The kinetic energy of PS⁺ from density matrices under an energy cap

PS⁺ has a bond of 1.83 Å, with z pointing from P to S. Ĥ is the Coulomb Hamiltonian of 10 electrons (20 more are frozen) in 8 orbitals: 7σ² 8σ² 9σ² 3π⁴ of Hartree–Fock (RHF) in cc-pVTZ, and the 3 virtual combinations closest to the STO-3G space. Its rounded integrals define a finite-basis problem, not the continuum one. Energies are in mEh, with totals counted from E(RHF) = −738.006 Eh. The Fock levels are 7σ −1308 (64% on S), 8σ −956 (54% on P), 9σ −739 (55% on P), 3π −702 (67% on S), 4π −193 (67% on P) and 10σ 156 (55% on P). Percentages are uncertified weights of orbitals on atoms and, below, of vectors in excitations i → a of the RHF determinant (only the largest are listed).

ψ is the lowest of 328 ¹A₁ states (in C₂v), and A is the kinetic energy, ½Σp² over the 10 active electrons (in Eh). Operators are projected on these states. Enclose ⟨A⟩ in ψ by semidefinite programs over the 352 elements of the one- and two-electron density matrices, given the electron number N, the spin S and an upper bound U on the energy. Bounds are rounded outwards. Widths are taken from the printed bounds; other table entries, intermediate steps and diagnostics use unrounded values.

The one-electron matrix of A has the rounded eigenvalues 1.517 (×2), 1.926, 2.154, 2.46, 2.579 (×2), 3.878. Filling the unrounded ones from either end with 5 pairs gives A₋ = 19.14 ≤ A ≤ A₊ = 27.3. Shell by shell, RHF gives 2×2.285 (7σ) + 2×2.346 (8σ) + 2×2.039 (9σ) + 4×1.569 (3π) ≈ 19.6. Every state has ⟨O†O⟩ ≥ 0 for O ~ aa (D), a†a† (Q) and a†a (G), and ⟨O†O + OO†⟩ ≥ 0 for aaa (T1) and a†aa (T2). For O ~ a†a that keep its spin and spatial symmetry, the eigenstate ψ also obeys 8 Brillouin equations ⟨[Ĥ, O]⟩ = 0 (B) and, being the lowest, stability, ⟨[O†, [Ĥ, O]]⟩ ≥ 0 (St). So ⟨A⟩ lies between the extremes of A over all density matrices that pass these tests and have ⟨Ĥ⟩ ≤ U; no gap is needed. With U = −92.44, from full CI, verified dual solutions give these intervals, whose widths are in units of 0.179, the distance from RHF's 19.615 to the uncertified true 19.794:
conditions | largest block | seconds | energy ≥ | ⟨A⟩ | width
D and occupations ≤ 2 | 16 | 0.42 | −4162 | [19.14, 27.30] | 46
DQ | 16 | 0.51 | −509 | [19.30, 24.10] | 27
DQG | 24 | 1.2 | −102.3 | [19.63, 20.07] | 2.5
DQG + B | 24 | 1.2 | −102.3 | [19.70, 20.02] | 1.8
DQG + T1 + T2 | 160 | 29 | −93.12 | [19.74, 19.86] | 0.67
DQG + T1 + T2 + B | 160 | 28 | −93.12 | [19.763, 19.838] | 0.42

B removes 27% of the DQG width. It cannot raise the energy bound, since the relaxed set is closed under orbital rotations. T1 and T2 take the distance from that bound to U from 9.86 to 0.68, for which a square-root law predicts a width of 0.44×√(0.68/9.86) ≈ 0.12; it is 0.12. Keeping occupations between 0 and 2, DQG + B gives [19.69, 20.04] without D, [19.66, 20.50] without Q and [19.59, 23.89] without G.

On states of this N and S, with the squares O†O sorted by O's spin, the DQG certificates read, with rounded multipliers, A − 19.63 ⪰ 0.00891(U − Ĥ) + squares, whose mean in ψ includes 57% from singlet G, 18% from triplet G and 11% from triplet Q; and 20.07 − A ⪰ 0.0132(U − Ĥ) + squares, whose mean in ψ includes 47% from singlet G, 25% from singlet Q and 20% from triplet G. DQG's extreme one-electron density matrices (uncertified) differ most in:
element | of A | at the minimum | in ψ | at the maximum
8σ–10σ | 0.294 | −0.057 | 0.018 | 0.084
4π (one orbital) | 2.528 | 0.061 | 0.077 | 0.150
9σ–10σ | 0.193 | −0.002 | 0.035 | 0.079
3π (one orbital) | 1.569 | 1.951 | 1.934 | 1.871
The minimum has |⟨[Ĥ, O]⟩| = 110 for the rotation of 8σ into 10σ, and a violated doublet T2 condition, led by a†(3π) a(3π) a(4π). The maximum has |⟨[Ĥ, O]⟩| = 100 for the rotation of 8σ into 10σ, and a violated doublet T2 condition, led by a†(3π) a(3π) a(4π).

Looser caps give these intervals, beside the extremes over genuine states under the same cap:
cap U | all ¹A₁ states (uncertified) | DQG | DQG + B | DQG + B + St
none | – | [19.14, 27.30] | [19.59, 26.92] | [19.60, 25.09]
0 (RHF) | [19.34, 20.65] | [19.33, 20.80] | [19.60, 20.68] | [19.60, 20.68]
−84.1 (CISD) | [19.62, 20.00] | [19.57, 20.17] | [19.67, 20.11] | [19.67, 20.11]
−92.44 (full CI) | [19.788, 19.801] | [19.63, 20.07] | [19.70, 20.02] | [19.70, 20.02]

Under the RHF cap, DQG + B gives a narrower interval than perfect knowledge of which density matrices belong to states would. With no cap, B and St leave 67% of DQG's interval, and B alone 90%. The RHF value, 19.6145, is first excluded by DQG, and DQG + T1 + T2 + B proves that correlation in this space raises ⟨A⟩ by 0.148 to 0.224 Eh.